Spin-3/2 Ising model on the breathing pyrochlore lattice, with J₁, J₂, h and D

The infinite breathing pyrochlore lattice has sites (0,0,0), (2,2,0), (2,0,2), (0,2,2), repeated with periods (5,5,0), (5,0,5) and (0,5,5), with metric R² = x² + y² + z². Each site has a doubled spin S = ±1 or ±3, and H = Σ J SᵢSⱼ + Σ D Sᵢ² − Σ h Sᵢ, counting each pair once, with couplings labelled by symmetry class.

class | R² | example | pairs per site
1 | 8 | (0,0,0) to (2,2,0) | 3/2
2 | 18 | (−3,−3,0) to (0,0,0) | 3/2

Bound the ground-state energy per site, E₀, for (J₁, J₂, h, D) = (3, −3, 21, 1), (5, −1, 44, 2), (6, −1, 21, 3) and (−3, 1, 4, 2).

With spatial averages M = ⟨S⟩, Q = ⟨S²⟩ and C = ⟨SᵢSⱼ⟩, the energy per site is E = (3/2)J₁C₁ + (3/2)J₂C₂ − hM + DQ. An inequality that holds in every state of a small cluster can be averaged over all the cluster's symmetry images. That makes it a linear constraint on these moments in any configuration, periodic or not. Below, a, b, c, … are the values on a cluster's sites, in order, and brackets give the classes of their pairs. Each step adds a constraint that the last optimum violates, and minimizes E again. The steps were picked from a wider search, with the final certificate known.

For (3, −3, 21, 1), E = −21M + Q + (9/2)C₁ − (9/2)C₂. Term by term, E ≥ −143 at the moments (M, Q, C₁, C₂) = (3, 1, −9, 9).
On the site a (0,0,0), ⟨(a−2)²⟩ = 4 − 4M + Q ≥ 1, as the sum is odd, so L₁ = 3 − 4M + Q ≥ 0. It was −8 at the last optimum; now linear programming gives E ≥ −135 at (3, 9, −9, 9).
On (0,0,0), (2,2,0) [in class 1], (a+b−3)² ≥ 1 gives L₂ = 4 − 6M + Q + C₁ ≥ 0. It was −14; now E ≥ −86 at (2/3, 9, −9, 9).
On the sites of L₂, (a+b−1)² ≥ 1 gives L₃ = −2M + Q + C₁ ≥ 0. It was −4/3; now E ≥ −84 at (1, 9, −7, 9).
On the sites of L₂, −3a − 3b + ab ≥ −9 in all 4² states, so L₄ = 9 − 6M + C₁ ≥ 0. It was −4; now E ≥ −72 at (0, 9, −9, 9).
On the equilateral triangle a (0,0,0), b (2,2,0), c (2,0,2) [all pairs in class 1], (a+b+c−2)² ≥ 1 gives L₅ = 1 − 4M + Q + 2C₁ ≥ 0. It was −8; now E ≥ −67 at (3/2, 5, 0, 9).
On (−3,−3,0), (0,0,0) [in class 2], (b−a+1)² ≥ 1 gives L₆ = Q − C₂ ≥ 0. It was −4; now E ≥ −66 at (1, 9, −3, 9).
On the regular tetrahedron a (0,0,0), b (2,2,0), c (2,0,2), d (0,2,2) [all pairs in class 1], ⟨(a+b+c+d−5)²⟩ = 25 − 40M + 4Q + 12C₁ ≥ 1, so L₇ = 6 − 10M + Q + 3C₁ ≥ 0. It was −4; now E ≥ −63 at (3/2, 9, 0, 9).
The certificate is E + 63 = (9/4)L₄ + (1/4)L₆ + (3/4)L₇ + (17/4)(9 − C₂), in which no term is negative. From above, a search of periodic cells suggests S = −3 at (0,−3,−3), (−3,0,−3), (−3,−3,0), (0,0,0); otherwise S = +3, with periods (10,0,0), (0,10,0), (0,0,10) (16-site cell). Per cell SᵢSⱼ sums to 0 over 24 and 216 over 24 pairs, which matches the optimum, so E₀ = −63.
Relative to the ordering energy (a uniformly random configuration’s energy minus this one’s), 5 + 63 = 68, the gap went 118%, 106%, 34%, 31%, 13%, 5.9%, 4.4%, 0, and dropping one constraint reopens it to 13% (L₄), 1.5% (L₆) or 4.4% (L₇). For general couplings the multipliers are (3h − 15J₁)/8 on L₄, (h + 8D − 9J₁)/8 on L₆, (9J₁ − h)/8 on L₇ and (9J₁ − 12J₂ − h − 8D)/8 on (9 − C₂). Varying h alone, the proof holds for 19 ≤ h ≤ 27. Above 27 the structure is beaten by S = +3 everywhere, with moments (3, 9, 9, 9).

For (5, −1, 44, 2), E = −44M + 2Q + (15/2)C₁ − (3/2)C₂. With L₁ to L₇, E ≥ −63 at (2, 5, 3, 5).
On the sites of L₇, ⟨(a+b+c+d−7)²⟩ = 49 − 56M + 4Q + 12C₁ ≥ 1, so L₈ = 12 − 14M + Q + 3C₁ ≥ 0. It was −2; now E ≥ −249/4 at (9/4, 6, 9/2, 6).
On the sites of L₇, ⟨(a+b+c+d−9)²⟩ = 81 − 72M + 4Q + 12C₁ ≥ 1, so L₉ = 20 − 18M + Q + 3C₁ ≥ 0. It was −1; now E ≥ −62 at (2, 7, 3, 7).
The certificate is E + 62 = 6L₄ + (3/2)L₆ + (1/4)L₈ + (1/4)L₉. Take S = −1 at (0,−3,−3), (−3,0,−3), (−3,−3,0), (0,0,0); otherwise S = +3, with periods (10,0,0), (0,10,0), (0,0,10) (16-site cell). Per cell SᵢSⱼ sums to 72 over 24 and 168 over 24 pairs, which matches the optimum, so E₀ = −62.
Relative to the ordering energy, 10 + 62 = 72, the gap went 1.4%, 0.35%, 0, and dropping one constraint reopens it to 5.6% (L₄), 4.2% (L₆), 0.35% (L₈) or 0.35% (L₉). As C₁ = 3 + L₄ + (3/2)L₈ − (3/2)L₉, any configuration within ε of E₀ has 3 − 6ε ≤ C₁ ≤ 3 + 6ε.

For (6, −1, 21, 3), E = −21M + 3Q + 9C₁ − (3/2)C₂. With L₁ to L₉, E ≥ −63/2 at (0, 9, −5, 9).
On the sites of L₇, ⟨(a+b+c+d−3)²⟩ = 9 − 24M + 4Q + 12C₁ ≥ 1, so L₁₀ = 2 − 6M + Q + 3C₁ ≥ 0. It was −4; now E ≥ −45/2 at (1, 9, −5/3, 9).
On the regular tetrahedron a (0,0,0), b (2,2,0), c (2,0,2), d (0,2,2), add these lines, whose means follow the arrows:
  −3(a + b + c + d) → −12M
  ab + ac + ad + bc + bd + cd → 6C₁
Over 4⁴ states the least sum is −18, so L₁₁ = 3 − 2M + C₁ ≥ 0. It was −2/3; now E ≥ −39/2 at (1, 7, −1, 7).
The certificate is E + 39/2 = (3/2)L₆ + (3/4)L₇ + (3/4)L₁₀ + (9/2)L₁₁. Take S = −3 at (0,−3,−3), (−3,0,−3), (−3,−3,0), (0,0,0); S = +1 at (5,2,−3), (2,5,−3), (2,2,0), (5,5,0); otherwise S = +3, with periods (10,0,0), (0,10,0), (0,0,10) (16-site cell). Per cell SᵢSⱼ sums to −24 over 24 and 168 over 24 pairs, which matches the optimum, so E₀ = −39/2.
Relative to the ordering energy, 15 + 39/2 = 69/2, the gap went 35%, 8.7%, 0, and dropping one constraint reopens it to 8.7% (L₆), 2.2% (L₇), 4.3% (L₁₀) or 8.7% (L₁₁). The simpler choice of S = −3 where y ≡ 0, 7 mod 10; otherwise S = +3 (8-site cell) has moments (0, 9, −3, 9), so the certificate's nonzero terms are L₇ = 6 and L₁₀ = 2, and it lies (3/4)·6 + (3/4)·2 = 6 above the lower bound.

For (−3, 1, 4, 2), E = −4M + 2Q − (9/2)C₁ + (3/2)C₂. With L₁ to L₁₁, E ≥ −56 at (1, 1, 9, −9).
On the sites of L₆, (a+b−1)² ≥ 1 gives L₁₂ = −2M + Q + C₂ ≥ 0. It was −10; now E ≥ −41 at (1, 1, 9, 1).
On the sites of L₂, (a−b+1)² ≥ 1 gives L₁₃ = Q − C₁ ≥ 0. It was −8; now E ≥ −39 at (3, 9, 9, −3).
On the sites of L₆, (a+b−3)² ≥ 1 gives L₁₄ = 4 − 6M + Q + C₂ ≥ 0. It was −8; now E ≥ −37 at (1, 9, 9, −7).
On the sites of L₆, −3a − 3b + ab ≥ −9 in all 4² states, so L₁₅ = 9 − 6M + C₂ ≥ 0. It was −4; now E ≥ −36 at (0, 9, 9, −9).
On (−3,0,−3), (−3,−3,0), (0,0,0) [all pairs in class 2], (a+b+c−2)² ≥ 1 gives L₁₆ = 1 − 4M + Q + 2C₂ ≥ 0. It was −8; now E ≥ −31 at (1, 9, 9, −3).
On the regular tetrahedron a (0,−3,−3), b (−3,0,−3), c (−3,−3,0), d (0,0,0), add:
  −3(a + b + c + d) → −12M
  ab + ac + ad + bc + bd + cd → 6C₂
Over 4⁴ states the least sum is −18, so L₁₇ = 3 − 2M + C₂ ≥ 0. It was −2; now E ≥ −57/2 at (3/2, 9, 9, 0).
The certificate is E + 57/2 = 2L₁₃ + (1/4)L₁₅ + (5/4)L₁₇ + (5/2)(9 − C₁). Take S = −3 at (0,0,0), (2,2,0), (2,0,2), (0,2,2); otherwise S = +3, with periods (10,0,0), (0,10,0), (0,0,10) (16-site cell). Per cell SᵢSⱼ sums to 216 over 24 and 0 over 24 pairs, which matches the optimum, so E₀ = −57/2.
Relative to the ordering energy, 10 + 57/2 = 77/2, the gap went 71%, 32%, 27%, 22%, 19%, 6.5%, 0, and dropping one constraint reopens it to 32% (L₁₃), 2.6% (L₁₅) or 6.5% (L₁₇). For general couplings the multipliers are D on L₁₃, (h − 3J₂)/4 on L₁₅, (9J₂ − h)/4 on L₁₇ and (−3J₁ − 2D)/2 on (9 − C₁). Varying h alone, the proof holds for 3 ≤ h ≤ 9. Below 3 the structure is beaten by S = −3 where y ≡ 0 mod 2; otherwise S = +3 (8-site cell), with moments (0, 9, 9, −3). Above 9 it is beaten by S = +3 everywhere, with moments (3, 9, 9, 9).

The searches whose results were kept took 0.4 s.